A moment bootstrap for the Kondo–Hubbard model on the zigzag ladder at n = 5/8

Spin-½ electrons move on an infinite one-dimensional lattice. Each site i also has a localized spin ½, labelled i′. The bonds are of two types:
  α (first neighbours): j–(j+1), with t = 1
  β (second neighbours): j–(j+2), with t = −1
Each site has four bonds.

  H = −Σ_bonds t T_ij + Σ_sites [U d_i + J_K S_i·S_i′],

with T_ij = Σ_σ (c†_iσ c_jσ + h.c.), n_i = n_i↑ + n_i↓, d_i = n_i↑ n_i↓ and S_i the spin at i. Here U = 3 and J_K = −8. There are n = 5/8 electrons per site, and e is the ground-state energy per site. Which families of operators raise the lower bound on e most?

Bounds on e are rounded outwards (lower ones down, upper ones up). Gaps and percentages come from the rounded bounds.

For any operators O_a, the matrix ⟨O_a† O_b⟩ is positive semidefinite. The expectation values (moments) of a ground state averaged over the symmetries of H obey this. So the least energy of all symmetric moments that do, and that have the given density, is a lower bound, which a sum of squares certifies. The equation of motion
  [c_2↑, H] = [c_0↑ + c_4↑] − [c_1↑ + c_3↑] + 3 n_2↓ c_2↑ − 4(S_2′·σ c_2)↑
suggests which O to try, with σ the Pauli matrices.

Positive density matrices on single bonds, kept throughout, give e ≥ −3.3106. At that optimum the amplitudes g = ⟨c†_i↑ c_j↑⟩ around the unprimed orbital of a site have Σg² = 4 × 0.2923² ≈ 0.342, above Pauli's limit ⟨n↑⟩(1 − ⟨n↑⟩) = 0.313 × 0.687 ≈ 0.215. Operators are taken from windows: those of radius 0 and 1, counted in bonds, around the sites 0 1 2 hold 3 and 7 sites. Taking as O every c_i and c†_i in the largest window gives −2.5326. That optimum has Σg² = 2 × 0.105² + 2 × 0.221² ≈ 0.120. The orbital is empty, spin up, spin down or doubly occupied with probabilities 0.378, 0.3095, 0.3095 and 0.003, for which Cauchy–Schwarz allows 0.3095(√0.378 + √0.003)² ≈ 0.139. Adding b_iσ = (2n_i,−σ − 1)c_iσ and S_i′ c_i gives −2.2911.

Upper bounds come from trial states. Uncorrelated sites, filled at random so as to minimize just the on-site terms, have energy −1.25. A Fermi sea among frozen local spins (a net spin of 0.81 per site) gives e ≤ −2.0763. Matrix-product states of bond dimension 10, 40 and 100 give e ≤ −2.0623, −2.0679 and −2.0765. A gap is the distance from a lower bound to −2.0765, relative to the energy −1.25 + 2.0765 = 0.8265 gained over the uncorrelated sites.

Each round now tries every remaining family and keeps the best. One-site operators fill the window of radius 1, and the others that of radius 0, which has 3 bonds. Here a pair i, j is a bond; a triple i, j, k is any three connected sites; ñ_i = n_i − 1. Adjoints and all spin components are included, and an index may be primed. A ground state also has ⟨[H, O]⟩ = 0, which is tried for number-conserving O of low degree whose equation needs no new moments. Each entry is the rise of the rounded lower bound, in percent of the distance 0.2146 from −2.2911 to the upper bound, and 0 stands for anything under 0.05.
family | new moments at first | round 1 | round 2 | round 3 | round 4 | round 5 | round 6
{n_i, n_i², S_i S_i′, S_i, c†_i c_j} | 81 | 0 | 0.1 | 0 | 0 | 0 | 0
{c_i c_i, c_i c_j} | 14 | 0 | 0 | 0 | 0 | 0 | 0
ñ_i c_j | 34 | 1.1 | 1.0 | 0.7 | kept | kept | kept
S_i c_j | 96 | 17.1 | kept | kept | kept | kept | kept
c†_i c_j c_j | 37 | 0.2 | 0.4 | 0.1 | 0.1 | kept | kept
S_i S_j | 26 | 0 | 0 | 0 | 0 | 0 | 0
{c†_i b_j, b†_i b_j} | 26 | 0 | 0 | 0 | 0 | 0 | 0
S_i b_j | 108 | 13.4 | 4.0 | kept | kept | kept | kept
ñ_i b_j | 34 | 1.7 | 0.3 | 0.7 | 0.1 | 0.1 | 0.1
c†_i c_j c_k | 63 | 0 | 0.2 | 0.1 | 0.1 | 0.2 | kept
ñ_i ñ_j c_k | 43 | 0 | 0 | 0 | 0 | 0 | 0
⟨[H, O]⟩ = 0 | 0 | no equations | 0 | 0 | 0 | 0.1 | 0.4
Most of what S_i b_j offered in round 1 is also supplied by S_i c_j. Most of what ñ_i b_j offered in round 1 is also supplied by S_i c_j.

In the ladder each row adds to those above it. The last columns are some uncertified means at one optimum. Sums and limits use their unrounded values.
added | moments | largest matrix | seconds for this solve alone | lower bound | gap | S_i·S_i′ | d_i | T_ij on α | T_ij on β | Σg² | its Cauchy–Schwarz limit
bonds only | 69 | 10 | <0.1 | −3.3106 | 149% | 0.135 | 0.037 | 1.169 | −1.169 | 0.342 | 0.191
c_i | 73 | 10 | <0.1 | −2.5326 | 55% | 0.155 | 0.003 | 0.419 | −0.886 | 0.120 | 0.139
{b_i, S_i′ c_i} | 97 | 21 | <0.1 | −2.2911 | 26% | 0.154 | 0.004 | 0.396 | −0.672 | 0.076 | 0.142
S_i c_j | 193 | 33 | 0.1 | −2.2544 | 22% | 0.153 | 0.005 | 0.374 | −0.670 | 0.074 | 0.146
S_i b_j | 310 | 45 | 0.2 | −2.2459 | 20% | 0.153 | 0.007 | 0.391 | −0.656 | 0.073 | 0.150
ñ_i c_j | 352 | 51 | 0.3 | −2.2443 | 20% | 0.152 | 0.007 | 0.394 | −0.654 | 0.073 | 0.151
c†_i c_j c_j | 394 | 57 | 0.3 | −2.2440 | 20% | 0.152 | 0.007 | 0.394 | −0.653 | 0.073 | 0.151
c†_i c_j c_k | 439 | 63 | 0.4 | −2.2436 | 20% | 0.152 | 0.007 | 0.394 | −0.653 | 0.073 | 0.151
⟨[H, O]⟩ = 0 | 439 | 63 | 0.4 | −2.2428 | 20% | 0.152 | 0.007 | 0.386 | −0.660 | 0.073 | 0.151
all the others at once | 702 | 72 | 0.9 | −2.2423 | 20% | 0.152 | 0.007 | 0.386 | −0.661 | 0.073 | 0.151

From the bound −2.2428 after round 6, leaving out c_i costs 0.1858; {b_i, S_i′ c_i} costs 0.1459; S_i c_j costs 0.0156; S_i b_j costs 0.0067; ñ_i c_j costs 0.0019; c†_i c_j c_k costs 0.0010; ⟨[H, O]⟩ = 0 costs 0.0008; c†_i c_j c_j costs 0.0006.

The gap 0.1658 of the best bound splits among the terms of H by the difference of their uncertified means:
term | coefficient per site | mean in the bound | in the best trial state | part of the gap
S_i·S_i′ | −8 | 0.1522 | 0.1535 | −0.010
d_i | 3 | 0.0074 | 0.0040 | −0.010
T_ij on α bonds | −1 | 0.3856 | 0.4495 | −0.064
T_ij on β bonds | 1 | −0.6608 | −0.4110 | 0.250

Result: −2.2423 ≤ e ≤ −2.0765, a gap of 20%.